Barta and Temple with polynomials for a quadratic-plus-quartic potential in a box

(a) A particle in the interval |x| < 1, with ψ = 0 on the boundary, has H = −d²/dx² + V with V = 4x² − 4x⁴ (ħ²/2m = 1). E₀ is its lowest energy. Enclose E₀.
(b) As in (a), with V = 12x² − 4x⁴.

Bounds are rounded outwards (lower ones down, upper ones up), the second level without V is rounded down, and energy variances are rounded up. Gaps and percentages come from the rounded numbers as printed.

(a) The ground state has no node, so work among even states. By symmetry all formulas are written for x > 0.

If ψ > 0 inside, Barta's inequality gives E₀ ≥ inf U, where U = Hψ/ψ.

For ψ = (1 − x²)(1 − x²/5) = 1 − 6x²/5 + x⁴/5, Hψ = 12/5 + 8x²/5 − 44x⁴/5 + 28x⁶/5 − 4x⁸/5, and
  (5 − x²)(U − 12/5) = 112x²/5 − 24x⁴ + 4x⁶ = x²(1 − x²)(20 − 4x²) + 12x²/5 ≥ 0
so E₀ ≥ 12/5 = 2.4.

For ψ = (1 − x²)(1 − 3x²/8 + 3x⁴/16) = 1 − 11x²/8 + 9x⁴/16 − 3x⁶/16, Hψ = 11/4 − 11x²/4 − 31x⁴/8 + 31x⁶/4 − 3x⁸ + 3x¹⁰/4, and
  (1 − x)(1 + x)(16 − 6x² + 3x⁴)(U − 11/4) = 33x²/2 − 347x⁴/4 + 529x⁶/4 − 48x⁸ + 12x¹⁰ = x²(x² − 1/2)²[12(x² − 3/2)² + 131/60] + (961/15)x²(x² − 47/124)² ≥ 0
so E₀ ≥ 11/4 = 2.75.

Without V the second level of this sector is 9π²/4 > 22. As
  V = 4x² − 4x⁴ = 4x²(1 − x²) ≥ 0
H's second level is E₁ ≥ 22 = ρ. If E₁ ≥ ρ, then (H − E₀)(H − ρ) ≥ 0, so a state of mean energy η < ρ and variance σ² gives Temple's bounds η − σ²/(ρ − η) ≤ E₀ ≤ η.

For ψ = 1 − 5x²/4 + x⁴/4, (H − 3)ψ = −1/2 + 19x²/4 − 39x⁴/4 + 6x⁶ − x⁸. Averaging over the normalized measure, ⟨xⁿ⟩ = 1/(n + 1). Then
  ‖ψ‖² = ⟨1 − 5x²/2 + 33x⁴/16 − 5x⁶/8 + x⁸/16⟩ = 1 − 5/6 + 33/80 − 5/56 + 1/144 = 313/630
  (ψ, (H − 3)ψ) = ⟨−1/2 + 43x²/8 − 253x⁴/16 + 155x⁶/8 − 175x⁸/16 + 11x¹⁰/4 − x¹²/4⟩ = −1/2 + 43/24 − 253/80 + 155/56 − 175/144 + 1/4 − 1/52 = −1433/16380
  ‖(H − 3)ψ‖² = ⟨1/4 − 19x²/4 + 517x⁴/16 − 789x⁶/8 + 2449x⁸/16 − 253x¹⁰/2 + 111x¹²/2 − 12x¹⁴ + x¹⁶⟩ = 1/4 − 19/12 + 517/80 − 789/56 + 2449/144 − 23/2 + 111/26 − 4/5 + 1/17 = 20851/278460
so η = 3 + (−1433/16380)/(313/630) = 22981/8138 and σ² = (20851/278460)/(313/630) − (1433/8138)² < 0.12. Thus E₀ ≥ 22981/8138 − 0.12/(22 − 22981/8138) > 2.8176.

So 2.8176 ≤ E₀ ≤ 2.8240, a gap of 0.26% of the kinetic energy (2.47). Numerically (uncertified) E₀ ≈ 2.82069. On the same scale the lower bounds 2.4000, 2.7500 and 2.8176 miss it by 17%, 2.9% and 0.13%, and the upper by 0.13%.

(b) For ψ = (1 − x²)(1 − x²/5) = 1 − 6x²/5 + x⁴/5, Hψ = 12/5 + 48x²/5 − 92x⁴/5 + 36x⁶/5 − 4x⁸/5, and
  (5 − x²)(U − 12/5) = 312x²/5 − 32x⁴ + 4x⁶ = x²(1 − x²)(28 − 4x²) + 172x²/5 ≥ 0
so E₀ ≥ 12/5 = 2.4.

For ψ = (1 − x²)(1 − 4x²/5 + x⁴/2) = 1 − 9x²/5 + 13x⁴/10 − x⁶/2, Hψ = 18/5 − 18x²/5 − 53x⁴/5 + 114x⁶/5 − 56x⁸/5 + 2x¹⁰, and
  (1 − x)(1 + x)(10 − 8x² + 5x⁴)(U − 18/5) = 144x²/5 − 764x⁴/5 + 246x⁶ − 112x⁸ + 20x¹⁰ = x²(x² − 2/5)²[20(x² − 12/5)² + 2207/60] + (841/60)x²(x² − 82/145)² ≥ 0
so E₀ ≥ 18/5 = 3.6.

As
  V = 12x² − 4x⁴ = x²(12 − 4x²) ≥ 0
H's second level is E₁ ≥ 22 = ρ.

For ψ = 1 − 3x²/2 + x⁴/2, (H − 4)ψ = −1 + 12x² − 24x⁴ + 12x⁶ − 2x⁸. Averaging over the normalized measure, ⟨xⁿ⟩ = 1/(n + 1). Then
  ‖ψ‖² = ⟨1 − 3x² + 13x⁴/4 − 3x⁶/2 + x⁸/4⟩ = 1 − 1 + 13/20 − 3/14 + 1/36 = 146/315
  (ψ, (H − 4)ψ) = ⟨−1 + 27x²/2 − 85x⁴/2 + 54x⁶ − 32x⁸ + 9x¹⁰ − x¹²⟩ = −1 + 9/2 − 17/2 + 54/7 − 32/9 + 9/11 − 1/13 = −901/9009
  ‖(H − 4)ψ‖² = ⟨1 − 24x² + 192x⁴ − 600x⁶ + 868x⁸ − 624x¹⁰ + 240x¹² − 48x¹⁴ + 4x¹⁶⟩ = 1 − 8 + 192/5 − 600/7 + 868/9 − 624/11 + 240/13 − 16/5 + 4/17 = 688973/765765
so η = 4 + (−901/9009)/(146/315) = 79007/20878 and σ² = (688973/765765)/(146/315) − (4505/20878)² < 1.9. Thus E₀ ≥ 79007/20878 − 1.9/(22 − 79007/20878) > 3.679.

So 3.679 ≤ E₀ ≤ 3.785, a gap of 4.1% of the kinetic energy (2.57). Numerically (uncertified) E₀ ≈ 3.7623. On the same scale the lower bounds 2.400, 3.600 and 3.679 miss it by 53%, 6.3% and 3.2%, and the upper by 0.88%.